A Delsarte–Yudin test of the axes through an eigenspace embedding of the triangular graph T(9) as a ground state of 1/r² on ℝP²⁶

N = 36 undirected axes in ℝ²⁷ act as classical particles. Two at an angle θ have the distance r = sin θ. The energy E sums 1/r² over all 630 pairs, and E₀ is its minimum. The candidate is the axes through the vertices of the triangular graph T(9), which is distance-regular with intersection array {14, 6; 1, 4}, projected on the eigenspace −2 of its adjacency matrix and normalized.

Bounds are rounded outwards (lower ones down, upper ones up). Unlike other decimals, differences from a bound (also as percentages) use its printed value.

A vertex has 14, 21 others at graph distances 1, 2. The eigenvalue equation for the inner products t_i at distance i reads 14t₁ = −2, 1 + 7t₁ + 6t₂ = −2t₁, so they are −1/7, 1/21. Their squares sum to 4/3 over all vertices, which confirms the dimension 36/(4/3) = 27. For axes these inner products are squared.

With t = cos²θ, a pair has f(t) = 1/(1 − t). The zonal polynomials of ℝP²⁶ are P₁ = (27t − 1)/26, P₂ = (899t² − 174t + 3)/728, P₃ = (2387t³ − 1023t² + 93t − 1)/1456, … Decimals are calculated from unrounded values, and then rounded.
t | partners n | f | P₁ | P₂ | P₃
1/441 | 21 | 441/440 | −23/637 | 0.0035853 | −0.00054557
1/49 | 14 | 49/48 | −11/637 | −53/218491 | 517/1529437
So E/N = ½ Σ n f = 5831/330. The candidate's structure factors S_k = 1 + Σ n P_k are S₁ = 0, S₂ = 903340/842751, S₃ = 0.99328, so it's a 1-design. Any configuration's S_k are sums of squares, and for h = Σ c_k P_k,
2E/N = 36c₀ − h(1) + Σ n (f − h) + Σ_(k≥1) c_k S_k.
A bound needs h ≤ f and c₁, c₂, … ≥ 0.

Interpolating f at its own 1/441, 1/441, 1/49, 1/49 gives Newton coefficients 441/440, 194481/193600, 1.0254788, 1.0468429, and h = 1.041513 + 1.1935703 P₁ + 1.1725853 P₂ + 0.63854347 P₃. It proves E₀/N ≥ 16.7241, and misses the candidate by (c₂S₂ + c₃S₃)/2 ≈ 0.946.

With S₁ = 0 the 35 partners have the mean t = 1/105, so Jensen's inequality suggests a tangent nearby. At t = 1/100, f = 100/99 and f′ = 10000/9801, so the tangent is h = 274600/264627 + (260000/264627) P₁. The slack f − h = (10000/9801)(t − 1/100)²/(1 − t) is nonnegative on [0, 1). Hence E₀/N ≥ (36c₀ − h(1))/2 = (36 × 274600/264627 − 200/99)/2, and
17.66826 ≤ E₀/N ≤ 17.66970.

These bounds differ by 0.00144, which is 0.26% of the 0.559 saved over random positions. Of the slack, 44.8% comes from t = 1/441 and 55.2% from t = 1/49. The candidate is not a ground state: numerical descent reaches a verified E/N ≤ 17.66852, which is below the candidate's E/N by 0.00118, or 82% of the gap. So 17.66826 ≤ E₀/N ≤ 17.66852.